Casimir bounds for a Heisenberg magnet on a graph of twelve sites and 15 bonds

Site i has spin sᵢ and spin vector Sᵢ (ħ = 1). Enclose the lowest eigenvalue E₀ of
  (a) H = 2S₁·S₂ + S₂·S₃ + 2S₂·S₄ + 2S₂·S₅ + 2S₃·S₆ + S₄·S₇ + 2S₄·S₈ + 2S₅·S₆ + 2S₅·S₈ + S₇·S₉ + S₈·S₉ + S₈·S₁₀ + S₉·S₁₁ + 2S₁₀·S₁₁ + 2S₁₁·S₁₂, with all spins 1/2
  (b) H = 2S₁·S₂ + 2S₂·S₃ + 3S₂·S₄ + 2S₂·S₅ + 3S₃·S₆ + 2S₄·S₇ + 2S₄·S₈ + 2S₅·S₆ + 2S₅·S₈ + 3S₇·S₉ + 2S₈·S₉ + 2S₈·S₁₀ + 3S₉·S₁₁ + 2S₁₀·S₁₁ + 3S₁₁·S₁₂, with spin 5/2 on sites 1, 4, 6, 7, 10, 11 and 12; 1/2 on sites 2, 3, 5, 8 and 9
  (c) H = 2S₁·S₂ + 2S₂·S₃ + 3S₂·S₄ + 3S₂·S₅ + S₃·S₆ + 2S₄·S₇ + 2S₄·S₈ + S₅·S₆ + S₅·S₈ + S₇·S₉ + S₈·S₉ + S₈·S₁₀ + 3S₉·S₁₁ + 2S₁₀·S₁₁ + 2S₁₁·S₁₂, with all spins 1/2

Bounds are rounded outwards (lower ones down, upper ones up). Percentages come from the rounded numbers as printed.

(a) Giving each term its own lowest eigenvalue, E₀ ≥ −18. Larger blocks can do better, and the addition of angular momenta solves some of them.

If the spins of two groups of sites add up to p ≥ q, the scalar product of their spin vectors is at least −q(p + 1). Allowing stars (a site with some of its neighbours), write H as the sum of the left sides in
  S₂·(S₁ + S₄ + S₅) ≥ −(1/2)·(5/2) = −5/4
  S₂·(S₁ + S₃ + S₄ + S₅) ≥ −(1/2)·3 = −3/2
  2S₆·(S₃ + S₅) ≥ −2·(1/2)·2 = −2
  S₇·(S₄ + S₉) ≥ −(1/2)·2 = −1
  S₈·(S₄ + S₅) ≥ −1
  S₈·(S₄ + S₅ + S₉ + S₁₀) ≥ −3/2
  S₁₁·(S₁₀ + S₁₂) ≥ −1
  S₁₁·(S₉ + S₁₀ + S₁₂) ≥ −5/4
The shared terms add up: 1 + 1 = 2 for S₁·S₂, S₂·S₄, S₂·S₅, S₄·S₈, S₅·S₈, S₁₀·S₁₁, S₁₁·S₁₂. So E₀ ≥ −21/2 = −10.5. Allowing bipartite blocks (two groups with every bond between them) gains nothing.

For an upper bound, take the state with
  S₁₀ + S₁₂ (spin 1) and S₁₁ coupled to spin 1/2 down, with scalar product −1 and ⟨S₁₀ᶻ⟩ = ⟨S₁₂ᶻ⟩ = −1/3, ⟨S₁₁ᶻ⟩ = 1/6
  S₄ + S₅ (spin 1) and S₂ + S₈ (spin 1) coupled to spin 0, with scalar product −2
  the singlets S₃·S₆ = S₇·S₉ = −3/4
  S₁ᶻ = 1/2
In a group of sites at its largest spin p, Sᵢ acts as sᵢ/p times the group's spin, and an inner bond gives sᵢsⱼ. The moments follow from a rule: if spins p and q are coupled to total spin S with Sᶻ = S, the first has the mean z component [S(S+1) + p(p+1) − q(q+1)]/(2S + 2). A bond between separate factors of the state gives ⟨Sᵢᶻ⟩⟨Sⱼᶻ⟩. This gives ⟨H⟩ = 2·(−1/2) + 2·(−1/2) + 2·(−3/4) + 2·(−1/2) + 2·(−1/2) − 3/4 + 2·(−1/2) + 2·(−1/2) = −33/4 = −8.25.

Hence −10.5 ≤ E₀ ≤ −8.25, a gap of 27% of the trial energy's depth below the spectrum's mean (at 0). Numerically (uncertified) E₀ ≈ −9.6108, so the upper bound has 60% of the slack.

(b) Term by term, E₀ ≥ −409/4.

Allowing stars, write H as the sum of the left sides in
  S₂·S₄ ≥ −(1/2)·(7/2) = −7/4
  S₃·S₆ ≥ −7/4
  S₇·S₉ ≥ −7/4
  2S₂·(S₁ + S₃ + S₄ + S₅) ≥ −2·(1/2)·7 = −7
  2S₆·(S₃ + S₅) ≥ −2·1·(7/2) = −7
  2S₇·(S₄ + S₉) ≥ −2·(5/2)·4 = −20
  2S₈·(S₄ + S₅ + S₉ + S₁₀) ≥ −7
  S₁₁·(S₉ + S₁₂) ≥ −(5/2)·4 = −10
  2S₁₁·(S₉ + S₁₀ + S₁₂) ≥ −2·(5/2)·(13/2) = −65/2
Here 1 + 2 = 3 for S₂·S₄, S₃·S₆, S₇·S₉, S₉·S₁₁, S₁₁·S₁₂. So E₀ ≥ −355/4 = −88.75. Allowing bipartite blocks gains nothing.

For an upper bound, take the state with
  S₁ + S₄ (spin 5) and S₂ + S₇ (spin 3) coupled to spin 2 up, with scalar product −18 and ⟨S₁ᶻ⟩ = ⟨S₄ᶻ⟩ = 2, ⟨S₂ᶻ⟩ = −1/3, ⟨S₇ᶻ⟩ = −5/3
  S₆ and S₃ + S₅ (spin 1) coupled to spin 3/2 down, with scalar product −7/2 and ⟨S₃ᶻ⟩ = ⟨S₅ᶻ⟩ = 3/10, ⟨S₆ᶻ⟩ = −21/10
  S₉ + S₁₀ + S₁₂ (spin 11/2) and S₈ + S₁₁ (spin 3) coupled to spin 5/2 up, with scalar product −39/2 and ⟨S₈ᶻ⟩ = −5/14, ⟨S₉ᶻ⟩ = 65/154, ⟨S₁₀ᶻ⟩ = ⟨S₁₂ᶻ⟩ = 325/154, ⟨S₁₁ᶻ⟩ = −25/14
This gives ⟨H⟩ = 2·(−3/2) + 2·(−1/3)·(3/10) + 3·(−3/2) + 2·(−1/3)·(3/10) + 3·(−7/4) + 2·(−15/2) + 2·2·(−5/14) + 2·(−7/4) + 2·(3/10)·(−5/14) + 3·(−5/3)·(65/154) + 2·(−13/44) + 2·(−65/44) + 3·(−65/44) + 2·(−325/44) + 3·(−325/44) ≤ −80.3123.

Hence −88.75 ≤ E₀ ≤ −80.3123, a gap of 11% of the trial energy's depth below the spectrum's mean (at 0).

(c) Term by term, E₀ ≥ −81/4.

Allowing stars, write H as the sum of the left sides in
  S₂·S₅ ≥ −(1/2)·(3/2) = −3/4
  S₉·S₁₁ ≥ −3/4
  2S₂·(S₁ + S₃ + S₄ + S₅) ≥ −2·(1/2)·3 = −3
  S₄·(S₂ + S₇ + S₈) ≥ −(1/2)·(5/2) = −5/4
  S₆·(S₃ + S₅) ≥ −1
  S₇·(S₄ + S₉) ≥ −1
  S₈·(S₄ + S₅ + S₉ + S₁₀) ≥ −(1/2)·3 = −3/2
  2S₁₁·(S₉ + S₁₀ + S₁₂) ≥ −2·(1/2)·(5/2) = −5/2
Here 1 + 2 = 3 for S₂·S₅, S₉·S₁₁; 2 + 1 = 3 for S₂·S₄; 1 + 1 = 2 for S₄·S₇, S₄·S₈. So E₀ ≥ −47/4 = −11.75. Allowing bipartite blocks gains nothing.

For an upper bound, take the state with
  S₁ + S₃ + S₅ (spin 3/2) and S₂ + S₆ (spin 1) coupled to spin 1/2 up, with scalar product −5/2 and ⟨S₁ᶻ⟩ = ⟨S₃ᶻ⟩ = ⟨S₅ᶻ⟩ = 5/18, ⟨S₂ᶻ⟩ = ⟨S₆ᶻ⟩ = −1/6
  S₄ and S₇ + S₈ (spin 1) coupled to spin 1/2 down, with scalar product −1 and ⟨S₄ᶻ⟩ = 1/6, ⟨S₇ᶻ⟩ = ⟨S₈ᶻ⟩ = −1/3
  S₉ + S₁₀ + S₁₂ (spin 3/2) and S₁₁ coupled to spin 1 up, with scalar product −5/4 and ⟨S₉ᶻ⟩ = ⟨S₁₀ᶻ⟩ = ⟨S₁₂ᶻ⟩ = 5/12, ⟨S₁₁ᶻ⟩ = −1/4
This gives ⟨H⟩ = 2·(−5/12) + 2·(−5/12) + 3·(−1/6)·(1/6) + 3·(−5/12) − 5/12 + 2·(−1/2) + 2·(−1/2) − 5/12 + (5/18)·(−1/3) + (−1/3)·(5/12) + (−1/3)·(5/12) + (−1/3)·(5/12) + 3·(−5/12) + 2·(−5/12) + 2·(−5/12) = −250/27 ≤ −9.2592.

Hence −11.75 ≤ E₀ ≤ −9.2592, a gap of 27% of the trial energy's depth below the spectrum's mean (at 0). Numerically E₀ ≈ −10.4394, so the lower bound has 53% of the slack.